Bazley's bounds for two charged anyons with statistics parameter 1/3 in a trap

Two anyons in a plane gain the phase exp(iπα), α = 1/3, on exchange, and their wavefunction vanishes at contact. They have H = ½(p₁² + p₂² + r₁² + r₂²) + V in oscillator units, with V = 1/r at distance r. E is the lowest level with relative angular momentum 2 + α and an unexcited centre of mass.

Bounds are rounded outwards (lower ones down, upper ones up). Gaps and other percentages come from the printed numbers.

Write the state as f(r) times the free r^(7/3) exp(−r²/4). On f, H = 13/3 + K + V, and means ⟨…⟩ have the weight r^(17/3) exp(−r²/2). Here Krᵏ = k rᵏ − k(k + 14/3) rᵏ⁻², so Kr² = −40/3 + 2r² and Kr⁴ = −(104/3)r² + 4r⁴. ⟨Krᵏ⟩ = 0 and ⟨r⟩ = μ = √2 Γ(23/6)/Γ(10/3) ≈ 2.487298 give ⟨r⁻¹⟩ = (3/17)μ, ⟨r²⟩ = 20/3, ⟨r³⟩ = (23/3)μ, ⟨r⁴⟩ = 520/9, ⟨r⁵⟩ = (667/9)μ, ⟨r⁶⟩ = 16640/27, ⟨r⁷⟩ = (23345/27)μ, ⟨r⁸⟩ = 632320/81 and ⟨r⁹⟩ = (957145/81)μ.

K has eigenfunctions f₀ = 1, f₁ = 1 − (3/20)r² and f₂ = 1 − (3/10)r² + (9/520)r⁴, at 0, 2 and 4, and ⟨f₁²⟩ = ⟨1 − (3/10)r² + (9/400)r⁴⟩ = 1 − 2 + 13/10 = 3/10 and ⟨f₂²⟩ = ⟨1 − (3/5)r² + (81/650)r⁴ − (27/2600)r⁶ + (81/270400)r⁸⟩ = 1 − 4 + 36/5 − 32/5 + 152/65 = 9/65. If P projects on the first n, Schwarz's inequality gives Bazley's V ≥ P(PV⁻¹P)⁻¹P. K plus this smaller operator is an n × n matrix with all other levels untouched, so its levels are lower bounds. V⁻¹ = r needs
⟨f₀|r|f₀⟩ = ⟨r⟩ = μ
⟨f₀|r|f₁⟩ = ⟨r − (3/20)r³⟩ = μ − (23/20)μ = −(3/20)μ
⟨f₁|r|f₁⟩ = ⟨r − (3/10)r³ + (9/400)r⁵⟩ = μ − (23/10)μ + (667/400)μ = (147/400)μ
⟨f₀|r|f₂⟩ = ⟨r − (3/10)r³ + (9/520)r⁵⟩ = μ − (23/10)μ + (667/520)μ = −(9/520)μ
⟨f₁|r|f₂⟩ = ⟨r − (9/20)r³ + (81/1300)r⁵ − (27/10400)r⁷⟩ = μ − (69/20)μ + (6003/1300)μ − (4669/2080)μ = −(801/10400)μ
⟨f₂|r|f₂⟩ = ⟨r − (3/5)r³ + (81/650)r⁵ − (27/2600)r⁷ + (81/270400)r⁹⟩ = μ − (23/5)μ + (6003/650)μ − (4669/520)μ + (191429/54080)μ = (53073/270400)μ.
Normalized, V⁻¹ ≈ [[2.487, −0.6812, −0.1157], [−0.6812, 3.047, −0.9399], [−0.1157, −0.9399, 3.526]], which is inverted before rounding.
n = 1 gives the level 1/(μ) ≈ 0.402 < 2, so E − 13/3 ≥ 0.402.
For n = 2, inverting and adding K gives [[0.4283, 0.0957], [0.0957, 2.3496]], with lowest eigenvalue 1.38895 − √(0.96065² + 0.0957²) ≈ 0.424 < 4, so E − 13/3 ≥ 0.423.
For n = 3, inverting and adding K gives [[0.4344, 0.1106, 0.0437], [0.1106, 2.3858, 0.1065], [0.0437, 0.1065, 4.3134]], with lowest eigenvalue 0.428 < 6, so E − 13/3 ≥ 0.427.

From above, ⟨1/r − (3/20)r⟩ = (3/17)μ − (3/20)μ = (9/340)μ and ⟨1/r − (3/10)r + (9/400)r³⟩ = (3/17)μ − (3/10)μ + (69/400)μ = (333/6800)μ give the Ritz matrix [[0.439, 0.120], [0.120, 2.406]], with lowest eigenvalue 1.4225 − √(0.9835² + 0.120²) ≈ 0.432. Here are the bounds on E − 13/3, with gaps relative to V's shift of this level, about 0.431.
n | lower | upper | gap
1 | 0.402 | 0.439 | 8.6%
2 | 0.4235 | 0.4317 | 1.9%
4 | 0.4291 | 0.4308 | 0.39%
8 | 0.43038 | 0.43066 | 0.065%
16 | 0.430599 | 0.430643 | 0.010%
32 | 0.4306348 | 0.4306412 | 0.0015%
The last step divides the gap by 0.010/0.0015 ≈ 6.7 ≈ 2^2.7, and 97% of the rest is the lower bound's, measured from the middle of the final enclosure. Even functions miss the cusp f′(0)/f(0) = 3/17. Inner projections and Rayleigh–Ritz on 6 powers of r, odd ones included (20 ms), give 0.4306410203 ≤ E − 13/3 ≤ 0.4306410229. Altogether 4.7639743536 ≤ E ≤ 4.7639743563.